Lower bounds from smaller clusters, for p p μ⁺ π⁻ μ⁻

Five point charges move in continuous three-dimensional space, with H = Σ pᵢ²/2mᵢ + Σᵢ<ⱼ qᵢqⱼ/rᵢⱼ and ħ = 1. Particles 1 to 5 are p, p, π⁻, μ⁺, μ⁻, with charges +1, +1, −1, +1, −1 and masses 8.88, 8.88, 1.321, 1, 1 in muon masses, so that energies are in muonic hartree. Only Coulomb forces act, and nothing decays. E is the bottom of the spectrum, at zero total momentum, with identical particles symmetric in space. Labels such as 13 name groups of particles. Bound E by splitting H.

Bounds are rounded outwards (lower ones down, upper ones up). Gaps, and percentages of them, come from the printed numbers.

If H is split into pieces, E is at least the sum of their ground energies. An attraction −g/r with kinetic energy νk²/2, where the momentum k is conjugate to the separation, has the ground energy −g²/(2ν). An isolated pair has ν = 1/mᵢ + 1/mⱼ:
attracting pairs | g | ν | energy alone
13, 23 | 1 | 1/8.88 + 1/1.321 | −0.5750
15, 25 | 1 | 1/8.88 + 1 | −0.4494
34 | 1 | 1/1.321 + 1 | −0.2846
45 | 1 | 2 | −0.25

Drop the repulsions (12, 14, 24, 35) and divide each particle's kinetic energy equally among its attractions. Rounded down, the pairs get ν₁₃ = ν₂₃ = 0.3086; ν₁₅ = ν₂₅ = 0.3896; ν₃₄ = 0.7523; ν₄₅ = 5/6, so E ≥ −½[2 × 1/0.3086 + 2 × 1/0.3896 + 1/0.7523 + 1/(5/6)] ≥ −7.0719. Better, particle 1 gives all to 13; 2 gives all to 23; 3 gives 0.5 to 13 and 0.5 to 23; 4 gives 0.5 to 34 and 0.5 to 45; 5 gives 0.5 to 15 and 0.5 to 25. Then ν₁₃ = ν₂₃ = 0.4911; ν₁₅ = ν₂₅ = ν₃₄ = ν₄₅ = 0.5, and E ≥ −½[2 × 1/0.4911 + 4 × 1/0.5] ≥ −6.0363.

At zero total momentum p₁ can be eliminated, and any combination Σcₙpₙ with cⱼ − cᵢ = 1 (and c₁ = 0) is conjugate to the separation of i and j. A semidefinite program picks
k₁₃ = 0.349p₂ + p₃ + 0.369p₄ + 0.223p₅, ν₁₃ = 0.555
k₁₅ = 0.266p₂ + 0.17p₃ + 0.314p₄ + p₅, ν₁₅ = 0.635
k₂₃ = −0.349p₂ + 0.651p₃ + 0.021p₄ − 0.125p₅, ν₂₃ = 0.555
k₂₅ = −0.266p₂ − 0.096p₃ + 0.048p₄ + 0.734p₅, ν₂₅ = 0.635
k₃₄ = −0.238p₃ + 0.762p₄ + 0.071p₅, ν₃₄ = 0.904
k₄₅ = −0.051p₃ − 0.688p₄ + 0.312p₅, ν₄₅ = 0.942
To three decimals, Σνk² is 0.225p₂² + 0.868p₃² + 1.111p₄² + 1.11p₅² + 0.225p₂·p₃ + 0.225p₂·p₄ + 0.225p₂·p₅ + 0.225p₃·p₄ + 0.223p₃·p₅ + 0.225p₄·p₅, and twice the kinetic energy is 0.225p₂² + 0.87p₃² + 1.113p₄² + 1.113p₅² + 0.225p₂·p₃ + 0.225p₂·p₄ + 0.225p₂·p₅ + 0.225p₃·p₄ + 0.225p₃·p₅ + 0.225p₄·p₅. Unrounded, the latter minus the former is positive semidefinite. So E ≥ −½[2 × 1/0.555 + 2 × 1/0.635 + 1/0.904 + 1/0.942] ≥ −4.4605.

A triple can also keep part of a repulsion. Each takes a positive part of the kinetic form, which fixes its three ν (rounded here, with their shares of the isolated values; the rest of each is spent in triples that lack that pair). Its energy is at least inf (hφ)/φ for its Hamiltonian h and any φ > 0 (Barta). Here log φ is a polynomial of 255 terms in compactified distances, and Bernstein expansions verify the infimum. With optimized shares:
135 (and likewise 235): potential −0.32/r₁₃ − 0.37/r₁₅ + 0.42/r₃₅, with ν₁₃ = 0.2128 (24%), ν₁₅ = 0.2846 (26%), ν₃₅ = 0.0076 (0.43%). Its pair 13 alone would have −0.2406, and the triple is above −0.24240.
123: potential −0.45/r₁₃ − 0.45/r₂₃ + 0.56/r₁₂, with ν₁₃ = 0.3628 (42%), ν₂₃ = 0.3628 (42%), ν₁₂ < 0.0001. Its pair 13 alone would have −0.2791, and the triple is above −0.28009.
134 (and likewise 234): potential −0.23/r₁₃ − 0.435/r₃₄ + 0.49/r₁₄, with ν₁₃ = 0.1670 (19%), ν₃₄ = 0.5975 (34%), ν₁₄ = 0.1327 (12%). Its pair 13 alone would have −0.1584, and the triple is above −0.15921.
345: potential −0.13/r₃₄ − 0.13/r₄₅ + 0.16/r₃₅, with ν₃₄ = 0.2228 (13%), ν₄₅ = 0.2228 (11%), ν₃₅ < 0.0001. Its pair 34 alone would have −0.03793, and the triple is above −0.03859.
125: potential −0.36/r₁₅ − 0.36/r₂₅ + 0.44/r₁₂, with ν₁₅ = 0.3499 (31%), ν₂₅ = 0.3499 (31%), ν₁₂ < 0.0001. Its pair 15 alone would have −0.1852, and the triple is above −0.18805.
145 (and likewise 245): potential −0.27/r₁₅ − 0.435/r₄₅ + 0.51/r₁₄, with ν₁₅ = 0.2423 (22%), ν₄₅ = 0.6290 (31%), ν₁₄ = 0.0905 (8.1%). Its pair 15 alone would have −0.1504, and the triple is above −0.15106.
So E ≥ −2 × 0.24240 − 0.28009 − 2 × 0.15921 − 0.03859 − 0.18805 − 2 × 0.15106 ≥ −1.6121.

From above, 300 correlated Gaussians give E ≤ −1.0955, in ball arithmetic. Relative to that energy:
pieces | E ≥ | gap | seconds
pairs, equal shares | −7.0719 | 546% | –
pairs, tuned shares | −6.0363 | 451% | –
pairs, mixed momenta | −4.4605 | 307% | 0.03
triples | −1.6121 | 47% | 120
Thus −1.6121 ≤ E ≤ −1.0955, from the row for triples. Triples close 85% of the gap that pairs leave.

The rest is uncertified. The triples' own trial energies add up to −1.6011, so up to about 2.1% of their gap comes from bounding them, and the rest from the splitting. With the repulsions dropped, the best triples would give about −4.26. In the Gaussian state the repulsion is 0.563 (12), 0.00832 (14, 24) and 0.500 (35), or 32% of the pairs' gap of 3.3650. Each triple's mean in that state exceeds its bound. The last column is the loss, relative to |E|, of the best splitting without that triple and its copies.
triple | mean | excess, over all copies | loss without it
135 (×2) | −0.17273 | 0.13934 | 26%
123 | −0.23956 | 0.04053 | 35%
134 (×2) | −0.11522 | 0.08798 | 24%
345 | 0.07909 | 0.11768 | 1.3%
125 | −0.13623 | 0.05182 | 22%
145 (×2) | −0.11150 | 0.07912 | 26%

The relaxations' optimal ⟨1/r⟩, beside the Gaussian state's:
pairs | coupling | pairs' optimum | triples' optimum | Gaussians
12 | +1 | dropped | 0.24 | 0.563
13, 23 | −1 | 1.80 | 0.77 | 0.891
14, 24 | +1 | dropped | under 0.004 | 0.00416
15, 25 | −1 | 1.57 | 0.66 | 0.736
34 | −1 | 1.11 | 0.32 | 0.00416
35 | +1 | dropped | 0.021 | 0.500
45 | −1 | 1.06 | 0.28 | 0.00416